Raising a lower bound a few operators at a time: the out-of-plane π electrons of thioketene

Thioketene (C₂H₂S, SMILES C=C=S, with its heavy atoms numbered from the left). Bond lengths in Å: C1–C2 1.29. We keep 4 electrons in 3 atom-centred combinations of RHF/6-31G orbitals, and freeze the other 26. They are 1 = p(C1), 2 = p(C2), 3 = p(S).

Let a_p and b_p remove an up and a down electron from orbital p, and E_pq = a_p†a_q + b_p†b_q. Then H = Σ h_pq E_pq + ½ Σ (pq|rs) (E_pq E_rs − δ_qr E_ps) is defined by these rounded integrals, with h_pq = h_qp and (pq|rs) = (qp|rs) = (rs|pq). Any others are set to zero. That can drop small repulsion integrals, apart from their mean field, which we add to h. With that and the rounding, this H is only a model of the active space. Energies are in millihartree.
h11 = −1121, h22 = −1371, h33 = −1263, h12 = −143, h13 = 14, h23 = −120
(11|11) = 609, (11|22) = 338, (11|33) = 173, (22|22) = 649, (22|33) = 287, (33|33) = 483
(12|12) = 5, (23|23) = 3
(11|12) = −9, (11|13) = 8, (11|23) = −5, (22|12) = −12, (22|13) = 2, (22|23) = −4, (33|12) = −5, (33|13) = 4

E₀ is the lowest energy of this finite-basis H for 4 electrons with total spin 0. ⟨H⟩ is linear in the moments γ_pq = ⟨E_pq⟩ and Γ(pq|rs) = ⟨E_pq E_rs⟩ − δ_qr γ_ps, the spin-free one- and two-electron reduced density matrices (RDMs). As H is real, we can take the state to be real, with γ_pq = γ_qp and Γ(pq|rs) = Γ(rs|pq) = Γ(qp|sr). Minimizing ⟨H⟩ over all values of the moments that meet a chosen set of necessary conditions is a semidefinite program, and gives a lower bound (the variational 2-RDM method, or bootstrap).

Our operators are the excitations E_pq, the triplet excitations M_pq = √6 b_p†a_q, the singlet pairs S_pq = b_q a_p + b_p a_q, the triplet pairs T_pq = √6 a_q a_p, the hole pairs S† and T†, and c_p = √2 a_p and c†. The square roots only clear fractions. Averaging a state over all directions of its spin leaves γ and Γ unchanged, so we always do so, for trial states too. Then γ and Γ determine the averages of our operators' products. Normal ordering gives
⟨E_pq†E_rs⟩ = δ_pr γ_qs + Γ(qp|rs)
⟨M_pq†M_rs⟩ = 3δ_pr γ_qs − Γ(qp|rs) − 2Γ(qs|rp)
⟨S_pq†S_rs⟩ = Γ(pr|qs) + Γ(ps|qr)
⟨c_p†c_q⟩ = γ_pq
For holes, replace γ_pq by 2δ_pq − γ_pq, and add 2δ_pq w_rs + 2δ_rs w_pq − δ_ps w_rq − δ_rq w_ps to each Γ(pq|rs), where w = δ − γ.

The N-representability conditions that we impose are:
- Sum rules, two for the number of electrons and one for the total spin: R = Σ γ_pp − 4, R_pq = Σ_r Γ(pq|rr) − 3γ_pq and V_pq = Σ_r Γ(pr|rq) are zero.
- Box bounds: 0 ≤ γ_pp ≤ 2, 0 ≤ Γ(pp|qq) ≤ 4, and any other γ is within ±1 and Γ within ±2.
- ⟨A†A⟩ ≥ 0 for each single operator A above.
- The square O†O has ⟨O†O⟩ ≥ 0 for every real combination O of the operators in a chosen basis, so that their moment matrix ⟨A†B⟩ is positive semidefinite. It has a block for each type of operator, and the constant 1 counts as type E. Complete blocks give the P (S, T), Q (S†, T†) and G (E, M) conditions. With only two holes, Q alone would already be exact.

This H is small enough to diagonalize, so we do that first. To make a trial state, we take the main kets of the exact lowest state, and optimize and round their amplitudes. This trial state, which we don't normalize, gives an upper bound. In its kets, pq creates the singlet pair a_p†b_q† + a_q†b_p†, and pp creates a_p†b_p†.
ψ = 100|12 33⟩ + 72|11 33⟩ + 61|22 33⟩ − 41|13 22⟩ + 34|11 23⟩ + 9|11 22⟩
Its energy is U ≈ −3555.071, and its correlation energy, counted from the determinant of its most occupied natural orbitals, is 27. The orbitals hold 1.11, 1.06 and 1.83 electrons. By the gap we mean U minus the lower bound, and by a gain or loss a rise or fall of the lower bound. We also solve with complete blocks beforehand, and use that bound and E₀ to judge our progress and decide when to stop.

We start with the operators that come nearest to annihilating ψ, those whose ⟨A†A⟩ in ψ is under 0.2 times its average over all states with this number and spin:
Block M: M31
Block S†: S33†
The bound is then −3975.

At each step we look for single operators or small groups that would rule out the current minimizer, and shortlist them, mainly by cheap estimates that use ψ. We try each candidate by solving again, and keep the one that raises the bound most per operator. Those that we show or work through are picked afterwards: the winner, and a sample that favours large gains and violations. Choices are made before rounding, and ties or very near ties are broken arbitrarily. Gains, losses and computed bounds follow from the rounded gaps, so a very small gain or loss shows as zero. Moments, matrix entries, weights and other diagnostics are each rounded from unrounded values, so they can disagree in the last digits, or show as zero when small. Numbers are computed in floating point unless they are called proved. Proved bounds are rounded outwards, and the windows between them come from the printed numbers, as do percentages. By the minimizer we mean the optimal moments, taken near their analytic centre if they aren't unique.

The dual solution is a certificate: it writes ⟨H⟩ as the bound plus nonnegative terms, such as weighted squares. A term's slack is its value in ψ, so the slacks add up to the gap and show where the bound, or ψ, falls short. In a tight certificate, an operator's square can therefore have a large weight only if the operator nearly annihilates ψ. A certificate's split into squares isn't unique, so squares that we quote in different places can come from different splits. In tables, O combines the new operators, and perhaps some already in the basis, so that its square has a negative average at the minimizer.

Step 1. The gap is 420. We try 22 candidates, and show 7.
Terms with most slack, taking at most one from each block: 240(1 − γ23) has 145; 316(1 − γ12) has 48.
The off-diagonal moments that lower the minimizer's energy most, relative to ψ, are γ23 = 1 (0.40 in ψ; coefficient −240 in ⟨H⟩, counting every term with this moment), γ12 = 1 (0.85 in ψ; coefficient −286 in ⟨H⟩) and Γ(12|22) = 2 (0.43 in ψ; coefficient −24 in ⟨H⟩).
add | O | ⟨O†O⟩ | in ψ | gain
1, E32 | E32 − 0.6 | −0.84 | 0.12 | 149
M32 | M31 − M32 | −6.0 | 0.04 | 8
M32, M33 | M32 − M33 | −12 | 0.7 | 32
T12, T13 | T12 − 0.6 T13 | −2.5 | 0.10 | 193
T12, T13, T23 | T12 − 0.4 T13 − 0.4 T23 | −2.9 | 0.38 | 241
c1, c2, c3 | c1 − c2 + 0.7 c3 | −1.8 | 0.31 | 88
c2†, c3† | c3† + 0.6 c2† | −0.84 | 0.033 | 193
We keep T12 and T13. To see why T12 and T13 go together, note that T12|13 22⟩ = −T13|12 33⟩. These kets have amplitudes −41 and 100 in ψ, so they cancel in T12 − 0.41 T13. Its square averages to 0.0077 in ψ, against 0.51 for T12 alone. The new certificate has T13 in the square of T12 − 0.48 T13, with weight 92.

Step 2. The gap is 227.0. We try 22 candidates, and show 10.
Slack in each block or other part of the certificate, leaving out any that rounds to zero: box bounds 152, single operators 72, M 1, T 2.
(a) The minimizer has γ13 = −1 (−0.36 in ψ; coefficient 28 in ⟨H⟩), γ11 = 1, γ12 = 1, γ22 = 1.19, γ23 = 0.39 and γ33 = 1.81. For O = c3† − 0.9 c1† − 0.4 c2†,
⟨O†O⟩ = [2 − γ33] + 0.81[2 − γ11] + 0.16[2 − γ22] + 1.8γ13 + 0.8γ23 − 0.72γ12 = 0.19 + 0.81 + 0.13 − 1.80 + 0.31 − 0.72 = −1.08, against 0.09 in ψ.
Adding c1†, c2† and c3† would constrain γ12 and γ13, whose box-bound terms have slack 48 + 26 = 74. They gain 48.5.
(b) The minimizer has Γ(23|33) = −2 (0.38 in ψ; coefficient 0 in ⟨H⟩), Γ(22|33) = 2, Γ(23|32) = −1 and Γ(33|33) = 1.63. For O = S23† + S33†,
⟨O†O⟩ = [2 − γ22 − γ33 + Γ(22|33) + Γ(23|32)] + [4 − 4γ33 + 2Γ(33|33)] + 2[2Γ(23|33) − 2γ23] = 0.00 + 0.02 − 9.56 = −9.54, against 0.1 in ψ.
Adding S23† would constrain Γ(23|33), whose box-bound term has slack 19. It gains 19.1.
(c) The minimizer has Γ(11|23) = 2 (0.55 in ψ; coefficient −10 in ⟨H⟩) and Γ(12|31) = 0.83 (−0.63 in ψ; coefficient 0 in ⟨H⟩). For A = M21 and B = M31,
⟨A†A⟩ = 3γ11 − 2Γ(11|22) − Γ(12|21) = 0
⟨A†B⟩ = −2Γ(11|23) − Γ(12|31) = −4.83, ⟨B†B⟩ = 3γ11 − 2Γ(11|33) − Γ(13|31) = 0
So O = A + B has ⟨O†O⟩ = −10, against 0.4 in ψ.
Adding M21 would constrain Γ(11|23), whose box-bound term has slack 3. It gains 9.4.
Gains from other candidates: M11 → 15.6; M12 and M21 → 19.3; M12 and M22 → 13.5; S11 and S22 → 9.8; S13† → 8.0; T23 → 48.5; c1, c2 and c3 → 32.3.
We keep T23, which takes a triplet pair from p(C2) and p(S). The operator T23 − T13 takes an electron from the antibonding combination of p(C2) and p(C1), φ2 − φ1 (where φ_p is orbital p), which holds only 0.24 electrons. So its square averages to only 0.41 in ψ, against 2.7 for T23 alone. The new certificate has T23 in the square of T13 − 0.98 T23 + 0.13 T12, with weight 54.

Step 3. The gap is 178.5. We try 22 candidates, and show 9.
Terms with most slack: the square of S11† with weight 85 has 37; the square of S22† with weight 51 has 30; the square of T23 − 0.99 T13 − 0.21 T12 with weight 52 has 24.
Off the diagonal, the energy is lowered most by Γ(12|22) = 2 (0.43 in ψ; coefficient −24 in ⟨H⟩), Γ(11|13) = −2 (−0.22 in ψ; coefficient 16 in ⟨H⟩) and γ12 = 0.94 (0.85 in ψ; coefficient −286 in ⟨H⟩).
The minimizer has Γ(11|23) = 2 (0.55 in ψ; coefficient −10 in ⟨H⟩) and Γ(12|31) = 1.05 (−0.63 in ψ; coefficient 0 in ⟨H⟩). For A = M21 and B = M31,
⟨A†A⟩ = 3γ11 − 2Γ(11|22) − Γ(12|21) = 0
⟨A†B⟩ = −2Γ(11|23) − Γ(12|31) = −5.05, ⟨B†B⟩ = 3γ11 − 2Γ(11|33) − Γ(13|31) = 0
So O = A + B has ⟨O†O⟩ = −10, against 0.4 in ψ.
Adding M21 would constrain Γ(11|23), whose box-bound term has slack 3. It gains 8.4.
Other candidates:
add | O | ⟨O†O⟩ | in ψ | gain
E11, E31 | E31 + 0.8 E11 | −2.3 | 0.91 | 12.1
E13, E23 | E23 + 0.9 E13 | −1.8 | 0.14 | 8.1
M11 | M31 − 0.8 M11 | −7.7 | 0.46 | 15.6
M12, M22 | M12 + 0.8 M22 | −7.6 | 0.10 | 16.6
M22 | M31 + 0.8 M22 | −6.3 | 0.51 | 6.6
S11, S13 | S11 + 0.9 S13 | −6.3 | 1.0 | 15.6
S13† | S33† − 0.8 S13† | −0.93 | 0.065 | 2.7
S23† | S23† + S33† | −9.3 | 0.07 | 18.5
We keep S23†, which puts a singlet pair into p(C2) and p(S). The operator S23† + 2.4 S33† puts an electron into the combination of orbitals φ2 + 2.4φ3, which already holds 2.00 electrons. So its square averages to only 0.018 in ψ, against 0.13 for S23† alone. The new certificate has S23† in the square of S23† + 0.58 S33†, with weight 3.5.

Step 4. The gap is 160.0. We try 22 candidates.
As a check, we then solve for each operator not yet in block M, with these gains: M11 → 15.7; M12 → 0.0; M13 → 0.0; M21 → 3.4; M22 → 6.6; M23 → 0.0; M32 → 8.4; M33 → 2.6.
And for each not yet in block S†: S11† → 0.0; S12† → 6.6; S13† → 11.0; S22† → 9.4.
The best of these is also the best of our candidates. We keep M11, which flips the spin in p(C1). The operator M11 − 2.4 M31 puts an electron into the combination of orbitals φ1 − 2.4φ3, which already holds 1.98 electrons. So its square averages to only 0.12 in ψ, against 2.0 for M11 alone. The new certificate has M11 in the square of M31 − 0.08 M11, with weight 16, and its cross terms with M11 supply 8.0 of the coefficient 16 of Γ(11|13) in ⟨H⟩.

Step 5. The gap is 144.3. We try 22 candidates, and show 8.
Slack by part: box bounds 44, single operators 71, M 2, S† 1, T 26.
(a) The minimizer has Γ(12|12) = −2 (0.25 in ψ; coefficient 5 in ⟨H⟩), Γ(12|22) = 2 (0.43 in ψ; coefficient −24 in ⟨H⟩), Γ(11|11) = 0.01, Γ(11|12) = 0, Γ(11|22) = 1.11, Γ(12|21) = 0.78 and Γ(22|22) = 0.21. For O = S22 + 0.8 S11 − 0.6 S12,
⟨O†O⟩ = 2Γ(22|22) + 1.28Γ(11|11) + 0.36[Γ(11|22) + Γ(12|21)] + 3.2Γ(12|12) − 2.4Γ(12|22) − 1.92Γ(11|12) = 0.42 + 0.01 + 0.68 − 6.40 − 4.80 + 0.00 = −10.09, against 0.7 in ψ.
Adding S11, S12 and S22 gains 33.0.
(b) The minimizer has Γ(23|23) = −2 (0.04 in ψ; coefficient 3 in ⟨H⟩), γ22 = 1.10, γ33 = 1.89 and Γ(33|33) = 1.78. For O = S22† + S33†,
⟨O†O⟩ = [4 − 4γ22 + 2Γ(22|22)] + [4 − 4γ33 + 2Γ(33|33)] + 4Γ(23|23) = 0.02 + 0.00 − 8.00 = −7.98, against 0.76 in ψ.
Adding S22† gains 9.3.
(c) The minimizer has γ11 = 1.01. For O = M12 − M21,
⟨O†O⟩ = [3γ22 − 2Γ(11|22) − Γ(12|21)] + [3γ11 − 2Γ(11|22) − Γ(12|21)] + 6Γ(12|12) = 0.30 + 0.03 − 12.00 = −11.67, against 3.6 in ψ.
Adding M12 and M21 gains 50.4, and separately they gain 3.7 and 3.3.
Gains from other candidates: E12, E21 and E22 → 14.8; E21 and E22 → 8.4; M21 → 3.3; M21 and M22 → 23.6; M21, M22 and M33 → 23.6.
We keep M12 and M21. The operator M21 + M11 puts an electron into the bonding combination of p(C2) and p(C1), φ2 + φ1, which already holds 1.93 electrons. So its square averages to only 0.14 in ψ, against 1.1 for M21 alone. The new certificate has M21 in the square of M21 + 0.43 M11 − 0.018 M12 + …, with weight 46, and its cross terms with M21 supply all of the coefficient 5 of Γ(12|12) in ⟨H⟩.

Step 6. The gap is 93.9. We try 23 candidates, and show 8.
Slack by part: box bounds 27, single operators 19, M 27, S† 1, T 20.
(a) The minimizer has Γ(11|22) = 1.18 (0.91 in ψ) and Γ(11|13) = −0.06 (−0.22 in ψ; coefficient 16 in ⟨H⟩). For A = M12, B = M13 and C = M11,
⟨A†A⟩ = 3γ22 − 2Γ(11|22) − Γ(12|21) = 0.76
⟨A†B⟩ = 3γ23 − 2Γ(11|23) − Γ(12|31) = 1.31, ⟨B†B⟩ = 3γ33 − 2Γ(11|33) − Γ(13|31) = 1.99
⟨A†C⟩ = 3γ12 − 3Γ(11|12) = 1.45, ⟨B†C⟩ = 3γ13 − 3Γ(11|13) = −1.28, ⟨C†C⟩ = 3γ11 − 3Γ(11|11) = 2.75
So O = A − 0.7B − 0.6C has ⟨O†O⟩ = −1.9, against 0.20 in ψ.
Adding M13 gains 61.2.
(b) The minimizer has Γ(13|32) = −2 (−0.93 in ψ; coefficient 0 in ⟨H⟩), γ33 = 1.74, Γ(13|31) = −0.57 and Γ(23|32) = −0.91. For O = E23 + 0.9 E13,
⟨O†O⟩ = [γ33 + Γ(23|32)] + 0.81[γ33 + Γ(13|31)] + 1.8Γ(13|32) = 0.83 + 0.95 − 3.60 = −1.82, against 0.14 in ψ.
Adding E13 and E23 gains 14.2.
Gains from other candidates: E23 and E32 → 4.6; M22 → 45.3; M23 and M32 → 68.6; M33 → 45.3; S12 and S22 → 13.7; S12† → 5.8.
We keep M13, which moves an electron from p(S) to p(C1) and flips its spin.

Step 7. The gap is 32.7. We try 22 candidates, and show 7.
Slack by part: box bounds 26.9, M 3.1, S† 1.2, T 1.5.
Off the diagonal, the energy is lowered most by Γ(12|22) = 1.52 (0.43 in ψ; coefficient −24 in ⟨H⟩), Γ(13|33) = −1.74 (−0.34 in ψ; coefficient 8 in ⟨H⟩) and γ23 = 0.426 (0.395 in ψ; coefficient −240 in ⟨H⟩).
The minimizer has Γ(13|22) = 0.95 (−0.53 in ψ; coefficient 4 in ⟨H⟩), Γ(12|23) = 2 (0.56 in ψ; coefficient 0 in ⟨H⟩), γ22 = 1.08, Γ(11|22) = 1.00, Γ(12|21) = 0.36, Γ(22|33) = 1.84 and Γ(23|32) = −0.77. For O = M32 + 0.9 M12,
⟨O†O⟩ = [3γ22 − 2Γ(22|33) − Γ(23|32)] + 0.81[3γ22 − 2Γ(11|22) − Γ(12|21)] − 1.8[Γ(12|23) + 2Γ(13|22)] = 0.33 + 0.71 − 7.02 = −5.98, against 2.0 in ψ.
Adding M32 would constrain Γ(13|32) and Γ(12|23), whose box-bound terms have slack 15.0 + 5.8 = 20.8. It gains 20.2.
Other candidates:
add | O | ⟨O†O⟩ | in ψ | gain
E13, E23 | E13 + E23 | −2.0 | 0.14 | 14.0
M22 | M22 + 0.9 M31 + 0.7 M13 | −13 | 1.3 | 22.1
M33 | M33 − 0.7 M13 − 0.7 M31 | −11 | 0.3 | 22.1
S12, S22, S33 | S22 − 0.6 S12 + 0.6 S33 | −6.0 | 1.6 | 17.4
S12, S23 | S12 − S23 | −3.5 | 2.3 | 3.5
S13† | S13† + S33† | −5.3 | 0.29 | 20.2
We keep M22, which flips the spin in p(C2). The operator M22 + M12 puts an electron into the bonding combination of p(C2) and p(C1), φ2 + φ1, which already holds 1.93 electrons. So its square averages to only 0.27 in ψ, against 1.9 for M22 alone. The new certificate has M22 in the square of M11 − 0.94 M12 + 0.72 M21 − 0.2 M22 + …, with weight 52, and its cross terms with M22 supply −14 of the coefficient −24 of Γ(12|22) in ⟨H⟩.

Step 8. The gap is 10.64. We try 13 candidates, and show 7.
Slack by part: box bounds 6.1, M 2.8, S† 1.2, T 0.5.
(a) The minimizer has Γ(23|23) = −2 (0.04 in ψ; coefficient 3 in ⟨H⟩), Γ(22|22) = 0.39 and Γ(33|33) = 1.59. For O = S22 + 0.7 S33,
⟨O†O⟩ = 2Γ(22|22) + 0.98Γ(33|33) + 2.8Γ(23|23) = 0.78 + 1.56 − 5.60 = −3.26, against 2.6 in ψ.
Adding S22 and S33 would constrain Γ(23|23), whose box-bound term has slack 6.1. They gain 3.63.
(b) The minimizer has Γ(23|23) = −2 (0.04 in ψ; coefficient 3 in ⟨H⟩). For A = S33† and B = S22†,
⟨A†A⟩ = 4 − 4γ33 + 2Γ(33|33) = 0.00
⟨A†B⟩ = 2Γ(23|23) = −4, ⟨B†B⟩ = 4 − 4γ22 + 2Γ(22|22) = 0.49
So O = A + 0.9B has ⟨O†O⟩ = −6.8, against 0.63 in ψ.
Adding S22† would constrain Γ(23|23), whose box-bound term has slack 6.1. It gains 9.29.
Gains from other candidates: E23 and E32 → 4.27; E23, E32 and E33 → 5.42; M23 → 3.20; M23 and M32 → 10.24; S22, S23 and S33 → 4.74.
We keep S22†, which puts a singlet pair into p(C2). Note that S23†|11 23⟩ = −S22†|11 33⟩. These kets have amplitudes 34 and 72 in ψ, so they cancel in S23† + 0.47 S22†. Its square averages to less than 0.0001 in ψ, against 0.13 for S23† alone. The new certificate has S22† in the square of S23† + 0.54 S22† + 0.012 S33†, with weight 116, and its cross terms with S22† supply all of the coefficient 3 of Γ(23|23) in ⟨H⟩.

If a square averages to −v at the minimizer, forcing it up to zero should raise the bound by about kv²/2, where k is its stiffness. A new operator often gains more than that, since it allows other squares too. One extra solve gives the stiffness of every square: 1/k = gᵀ(∇²Φ)⁻¹g, where g is the gradient of that average with respect to the independent moments, and Φ = −μ Σ log det is the interior-point solver's barrier, summed over the blocks and scalar inequalities, at the central path's point with μ = gap/200. These estimates can be a poor guide, so we leave them out at steps where box bounds account for much of the gap, and out of a step's table, or its set of worked examples, if that has an estimate far above the gap.

Step 9. The gap is 1.350. We try 13 candidates, and show 7.
Slack by part: M 0.55, S† 0.31, T 0.49.
Terms with most slack: the square of T12 − 0.54 T13 + 0.12 T23 with weight 28 has 0.49; the square of M11 + 0.88 M21 − 0.77 M12 − 0.28 M31 + … with weight 51 has 0.48.
(a) The minimizer has Γ(12|32) = 0 (0.17 in ψ; coefficient 0 in ⟨H⟩) and Γ(13|13) = 0.09 (0.03 in ψ; coefficient 0 in ⟨H⟩). For A = M13, B = M31, C = M12 and D = M23,
⟨A†A⟩ = 3γ33 − 2Γ(11|33) − Γ(13|31) = 2.40
⟨A†B⟩ = −3Γ(13|13) = −0.26, ⟨B†B⟩ = 3γ11 − 2Γ(11|33) − Γ(13|31) = 0.26
⟨A†C⟩ = 3γ23 − 2Γ(11|23) − Γ(12|31) = 0.70, ⟨B†C⟩ = −3Γ(12|13) = 0.32, ⟨C†C⟩ = 3γ22 − 2Γ(11|22) − Γ(12|21) = 0.92
⟨A†D⟩ = −2Γ(12|33) − Γ(13|32) = −2.33, ⟨B†D⟩ = −3Γ(13|23) = 0, ⟨C†D⟩ = −3Γ(12|32) = 0, ⟨D†D⟩ = 3γ33 − 2Γ(22|33) − Γ(23|32) = 2.57
So O = A + 0.9B − 0.8C + 0.8D has ⟨O†O⟩ = −0.93, against 0.20 in ψ.
Adding M23 would give the enlarged matrix the lowest eigenvalue −0.35, whose eigenvector's square has stiffness 0.00094, which suggests a gain of less than 0.001. It gains 0.727.
(b) The minimizer has Γ(13|13) = 0.086 (0.03 in ψ; coefficient 0 in ⟨H⟩), γ11 = 1.111, γ22 = 1.06, γ33 = 1.825, Γ(11|11) = 0.439, Γ(12|12) = 0.253, Γ(22|22) = 0.40, Γ(23|23) = 0.039 and Γ(33|33) = 1.656. For O = S33† − 0.9 S11† + 0.6 S22†,
⟨O†O⟩ = [4 − 4γ33 + 2Γ(33|33)] + 0.81[4 − 4γ11 + 2Γ(11|11)] + 0.36[4 − 4γ22 + 2Γ(22|22)] − 3.6Γ(13|13) + 2.4Γ(23|23) − 2.16Γ(12|12) = 0.01 + 0.35 + 0.20 − 0.31 + 0.09 − 0.55 = −0.21, against 0.001 in ψ.
Adding S11† would give eigenvalue −0.10 and stiffness 26, so we expect 0.13. It gains 0.224.
Gains from other candidates: E21, E31 and E32 → 0.025; E21, E32 and E33 → 0.000; M32 → 0.543; S11† and S12† → 0.809; S13† → 0.060.
We keep M23, which moves an electron from p(S) to p(C2) and flips its spin.

Step 10. The gap is 0.623. We try 6 candidates, and show 5.
add | lowest eigenvector of the enlarged matrix | eigenvalue −v | eigenvector's square in ψ | k | kv²/2 | gain
M32 | 0.7 M32 + 0.5 M12 + 0.5 M21 − 0.2 M13 + … | −0.038 | 0.0014 | 550 | 0.40 | 0.587
S11† | 0.7 S33† + 0.5 S11† − 0.4 S22† + 0.3 S23† | −0.016 | <0.0001 | 95 | 0.012 | 0.023
S11†, S12† | 0.7 S33† + 0.5 S11† + 0.5 S12† + 0.2 S22† + … | −0.039 | <0.0001 | 87 | 0.066 | 0.612
S12† | 0.7 S33† + 0.6 S22† + 0.5 S12† + 0.08 S23† | −0.021 | <0.0001 | 350 | 0.077 | 0.064
S13† | 0.8 S13† − 0.5 S22† − 0.4 S33† − 0.2 S23† | −0.022 | <0.0001 | 1600 | 0.39 | 0.612
We keep S13†, which puts a singlet pair into p(C1) and p(S). Note that S13†|13 22⟩ = −S22†|11 33⟩. These kets have amplitudes −41 and 72 in ψ, so they cancel in S13† − 0.57 S22†. Its square averages to less than 0.0001 in ψ, against 0.19 for S13† alone. The new certificate has S13† in the square of S13† − 0.83 S22† − 0.53 S23† + 0.04 S33†, with weight 28, and its cross terms with S13† supply 4.7 of the coefficient 8 of Γ(13|33) in ⟨H⟩.

With 12 operators added, the bound is −3555.082 and the gap is 0.011. We stop here, because little is left to gain in this way.

Completing every block, which gives all of P, Q and G, would leave a gap of 0.011. Adding the T1 and T2 conditions as well, ⟨O†O + OO†⟩ ≥ 0 for every cubic O, would leave 0.011.

A cheaper search takes the candidate with the highest score per operator at each step, without trying the others. Let −v be the lowest eigenvalue that the candidate's block would have at the minimizer, and s the average in ψ of that eigenvector's square. To offset the factors √6, we divide the violations in blocks M, T and T† by 3 before comparing them. From the same start, each score picks up to 12 operators, and stops sooner if it finds no candidate that fits. These are its picks, and the gap after each:
By the violation v: S22† → 414; S23† → 396; S11† → 386; S13† → 370; S12† → 0.011.
By the relative violation v/(v + s): M32 → 412; S23† → 396; S13† → 388; S12† → 376; S11† → 322; M21 → 128.4; M11 → 19.23; S22† → 0.011.
By their product v²/(v + s): S23† → 404; S22† → 396; S11† → 386; S13† → 370; S12† → 0.011.
The search above left 0.011 after 12 operators.

For a proof in whole numbers, we take the conditions that we chose, and leave out operators or split blocks wherever that loses little. We then search for whole numbers near their sum-of-squares certificate for 100⟨H⟩, by lattice reduction and simulated annealing, having found nothing good enough for 20⟨H⟩ or 40⟨H⟩. Each Gram matrix Z below is given by its lower triangle. It is positive semidefinite, since in Gaussian elimination every pivot is positive, and so Σ Z_AB ⟨A†B⟩ ≥ 0.

M22: 8285
M12: 4256 8195
M11: 3860 −792 6347
M21: −2588 −84 2360 6346
M23: −3208 −1558 −1267 1369 1268
M13: −1216 −3033 733 123 452 1156
M31: −151 −123 −931 −1014 0 0 381
Pivots: 8285, 6009, 3267, 31, 0.69, 0.11, 1.1

S33†: 28705
S23†: 8221 7236
S22†: 75 3209 2856
S13†: 97 −1474 −2337 2840
Pivots: 28705, 4882, 774, 1.2

Sum rules: −52278 R + 32068 R11 + 3756 R12 + 3142 R13 + 38534 R22 − 19722 R23 − 14534 R33 + 17423 V11 + 3852 V12 − 2730 V13 + 13058 V22 − 13162 V23 − 18726 V33
Subtract the averages of all these from 100⟨H⟩. For example, these coefficients of 100⟨H⟩ split as follows:
γ12: −28600 = −20280 (M) + 2948 (S†) − 11268 (sum rules)
γ13: 2800 = 12612 (M) − 388 (S†) − 9426 (sum rules) + 2 (remainder)
γ23: −24000 = −37446 (M) − 45720 (S†) + 59166 (sum rules)
Γ(11|12): −1800 = −9408 (M) + 7608 (sum rules)
Γ(11|13): 1600 = 1188 (M) + 412 (sum rules)
Γ(11|23): −1000 = 18722 (M) − 19722 (sum rules)
Γ(12|22): −2400 = −10008 (M) + 7608 (sum rules)
Γ(12|33): −1000 = −1808 (M) − 2948 (S†) + 3756 (sum rules)
Γ(13|33): 800 = 388 (S†) + 412 (sum rules)
The remainder is −355508 + 2γ13 − 4Γ(12|12) + Γ(22|22), which by the box bounds is at least −355518.
So E₀ ≥ −355518/100. The computed bound was −3555.082, so this shorter proof gives up 0.098.

With the trial state, we have proved −3555.180 ≤ E₀ ≤ −3555.071, a window of 0.109, or 0.40% of ψ's correlation energy. Our earlier diagonalization gave E₀ ≈ −3555.083, so the lower bound is off by 0.097 and the upper by 0.012.